The 0–0 Franck–Condon factor for ⁹Be²⁸Si → ⁹Be²⁸Si⁺

In the photoionization of ⁹Be²⁸Si, each electronic state has a vibrational Hamiltonian H = −B d²/dρ² + V on ρ = r/rₑ > 0, where r is the bond length and z = 1 − 1/ρ. In cm⁻¹, for the reduced mass 6.8164 u, without rotation or electron spin:

⁹Be²⁸Si (³Σ⁻): rₑ = 2.15 Å, B = 0.535, V = 144800z² − 157000z³ − 382000z⁴ − 264000z⁵ + 3700000z⁶, fitted to CCSD(T)/def2-TZVPP energies from 1.81 to 2.72 Å.
⁹Be²⁸Si⁺ (²Π): rₑ = 2.325 Å, B = 0.4575, V = 104600z² − 116000z³ − 33000z⁴ + 61000z⁵ + 980000z⁶, fitted to CCSD(T)/def2-TZVPP energies from 1.97 to 2.94 Å.

Outside those ranges each V is only made to keep a single well. These rounded numbers define the problem. Use energy bounds to enclose q, the squared overlap in r of the two exact ground states. All claims are about this model, not about experiment.

Bounds, including any figure marked "at least", are rounded outwards (lower ones down, upper ones up), with Eckart's ε − L and α rounded up, and β − L down. Percentages, ratios and ⟨V⟩ (as ε less the kinetic energy) come from the printed numbers, but ε − L for several functions does not.

If a trial state has energy ε, and L ≤ E₀ and ε < β ≤ E₁, then Eckart's inequality limits its angle α from the ground state: sin²α ≤ (ε − L)/(β − L), in radians. A better L is Temple's, ε − σ²/(β − ε), where σ² is the energy variance. Kratzer's potential D(z − η)² supplies a first L, and β, through its levels D(1 − η)²(1 − g/n²), with g = D/B and n = v + ½ + √(g + ¼).

For ⁹Be²⁸Si, V ≥ 85900(z − 0.0006)² − 0.08 (g = 160560) gives L = 213.7, and V ≥ 86000(z − 0.001)² − 1 gives β = 637.7. The state ρ^515.8 exp(−514ρ) has kinetic energy 0.535·514²/1030.6 = 137.148 and ⟨V⟩ ≈ 139.247, so ε ≤ 276.395. Then sin²α ≤ 62.7/424.0, and α ≤ 0.395. Its energy variance is 138.5, so Temple's bound is L = 276.011, which gives sin²α ≤ 0.384/361.6 and α ≤ 0.0326. On a grid, uncertified, α = 0.0074.

For ⁹Be²⁸Si⁺, V ≥ 76530(z − 0.0004)² − 0.05 (g = 167280) gives L = 186.6, and V ≥ 76900(z − 0.002)² − 2 gives β = 555.5. The state ρ^477.83 exp(−476ρ) has kinetic energy 0.4575·476²/954.66 = 108.582 and ⟨V⟩ ≈ 109.285, so ε ≤ 217.867. Then sin²α ≤ 31.3/368.9, and α ≤ 0.296. Its energy variance is 91.77, so Temple's bound is L = 217.595, which gives sin²α ≤ 0.272/337.9 and α ≤ 0.0284. On a grid, uncertified, α = 0.0074.

In r the trial states decay as exp(−239.06977r) and exp(−204.73118r), and peak at 2.1575 and 2.3339 Å. With I(n, k) = Γ(n)/kⁿ their overlap is

I(994.63, 443.80095)/√(I(1032.6, 478.13954)·I(956.66, 409.46236)) ≈ 0.46405 ≈ cos 1.08823.

Angles between states obey the triangle inequality, so with Temple's bounds the exact states are 1.08823 ± 0.061 apart, and 0.16 ≤ q ≤ 0.27. The table's later rows mix in neighbouring powers of ρ, equally on both sides, and θ is the angle between the two trial states.

functions | L from | ε − L of ⁹Be²⁸Si | α of ⁹Be²⁸Si | ε − L of ⁹Be²⁸Si⁺ | α of ⁹Be²⁸Si⁺ | θ | q | width/0.216851 | time
1 | Kratzer | 62.7 | 0.395 | 31.3 | 0.296 | 1.0882 | [0.00, 0.86] | 397% | –
1 | Temple | 0.384 | 0.0326 | 0.272 | 0.0284 | 1.08823 | [0.16, 0.27] | 51% | 7 ms
3 | Temple | 0.378 | 0.0324 | 0.273 | 0.0285 | 1.08806 | [0.167, 0.268] | 47% | 9 ms
5 | Temple | 0.000348 | 0.000982 | 0.000240 | 0.000844 | 1.086497 | [0.2152, 0.2183] | 1.4% | 10 ms
7 | Temple | 6.38×10⁻⁵ | 0.000421 | 6.10×10⁻⁶ | 0.000135 | 1.0864590 | [0.21634, 0.21727] | 0.43% | 20 ms
9 | Temple | 3.28×10⁻⁷ | 3.02×10⁻⁵ | 1.52×10⁻⁷ | 2.13×10⁻⁵ | 1.08645424 | [0.216765, 0.216851] | 0.040% | 30 ms

Three functions gain almost nothing over one. From 1 to 9 functions the sum of Temple's two gaps shrinks 1400000-fold, but that of the angles, which go as their square roots, only 1200-fold. In the last row ⁹Be²⁸Si contributes 59% of the total. Harmonic states exp(−a(r − rₑ)²/2), with a₁ = 112.546 and a₂ = 88.4554 Å⁻² and centres 0.175 Å apart, would give q = [2√(a₁a₂)/(a₁ + a₂)]·exp(−0.175²a₁a₂/(a₁ + a₂)) ≈ 0.217829, too high by at least 0.00097. In the Franck–Condon approximation, at least 78.3% of the transitions leave ⁹Be²⁸Si⁺ vibrationally excited. The nine functions put the zero-point energies in [276.30907, 276.30908] and [217.79701, 217.79702], so it changes by an amount in [−58.51207, −58.51205] cm⁻¹.

Gaps and ratios use the printed bounds unless stated. Intermediate decimals and uncertified values are each rounded from full precision.